Bound states of a network with six attractive vertices and one lead

The wires are AB, AD, BC, BE, CE, DF of length 1. A half-infinite lead starts at F. A continuous ψ has the energy ∫ψ′² + Σαψ(vertex)², with α = −2 at D and F; α = −1 at A, B, C and E. Count the levels λ = −κ² below the continuum, and bound them.

Bounds on λ and κ are rounded outwards (lower ones down, upper ones up), and for the supersolution κ coth κℓ is rounded down and κ/sinh κℓ up. Percentages come from the printed bounds, and are rounded up.

For given vertex values, named after the vertices, the least energy is approached with ψ linear on the wires and nearly constant on the leads:

A² + 2B² + C² + E² − F² − 2AB − 2AD − 2BC − 2BE − 2CE − 2DF
= −(F + D)² + (D − A)² + (C − B − E)² + (B − A − 2E)² − (A + 2E)².

With two negative squares, there are exactly two negative levels. Only five squares appear, so there is also a bounded solution at exactly zero energy.

Cutting every wire at its midpoint lowers all levels, and forcing ψ = 0 at a vertex's neighbours raises the lowest. Either way, each attractive vertex is left at the centre of a star, whose κ solves one equation.

vertex | cut star | pinned star
A, C, E | κ[2 tanh(κ/2)] = 1, κ ≤ 1.044 | unbound: Σ1/ℓ = 2 ≥ 1
B | κ[3 tanh(κ/2)] = 1, κ ≤ 0.84 | unbound: Σ1/ℓ = 3 ≥ 1
D | κ[2 tanh(κ/2)] = 2, κ ≤ 1.544 | unbound: Σ1/ℓ = 2 ≥ 2
F | κ[1 + tanh(κ/2)] = 2, κ ≤ 1.279 | κ[1 + coth(κ)] = 2, κ ≥ 0.796

So −2.39 ≤ λ₁ ≤ −0.633.

For given vertex values, the least energy plus κ²∫ψ² is a quadratic form. Its matrix Q has the diagonal α + κ×(leads) + Σκ coth κℓ and the off-diagonals −κ/sinh κℓ. At κ = 1.32, (κ coth κℓ, κ/sinh κℓ) is (1.522, 0.760) for ℓ = 1. Rounded down and applied to (9, 3, 2, 21, 2, 19), Q gives

A: 2.044×9 − 0.760×(3 + 21) = 0.156
B: 3.566×3 − 0.760×(9 + 2 + 2) = 0.818
C: 2.044×2 − 0.760×(3 + 2) = 0.288
D: 1.044×21 − 0.760×(9 + 19) = 0.644
E: 2.044×2 − 0.760×(3 + 2) = 0.288
F: 0.842×19 − 0.760×21 = 0.038

Such a positive vector with no negative row (a supersolution) makes Q positive semidefinite, so λ₁ ≥ −1.7424. In general Q has one negative pivot for each level below −κ². Take the pivots from A to F.

At κ = 1.309 they are 2.03, 3.26, 1.85, 0.716, 1.36, 0.0027, and at 1.308 the negative one is F's −0.0020, so −1.7135 ≤ λ₁ ≤ −1.7108.
At κ = 0.912 they are 1.53, 2.29, 1.19, −0.114, 1.26, 0.017, and at 0.911 the negative ones are D's −0.12 and F's −0.010, so −0.8318 ≤ λ₂ ≤ −0.8299.

Against those upper bounds, κ² of the deepest cut stars overstates the binding energies by at most 40% and 98%, and the supersolution, with κ set just above the numerical ground state's, overstates the first by at most 1.9%.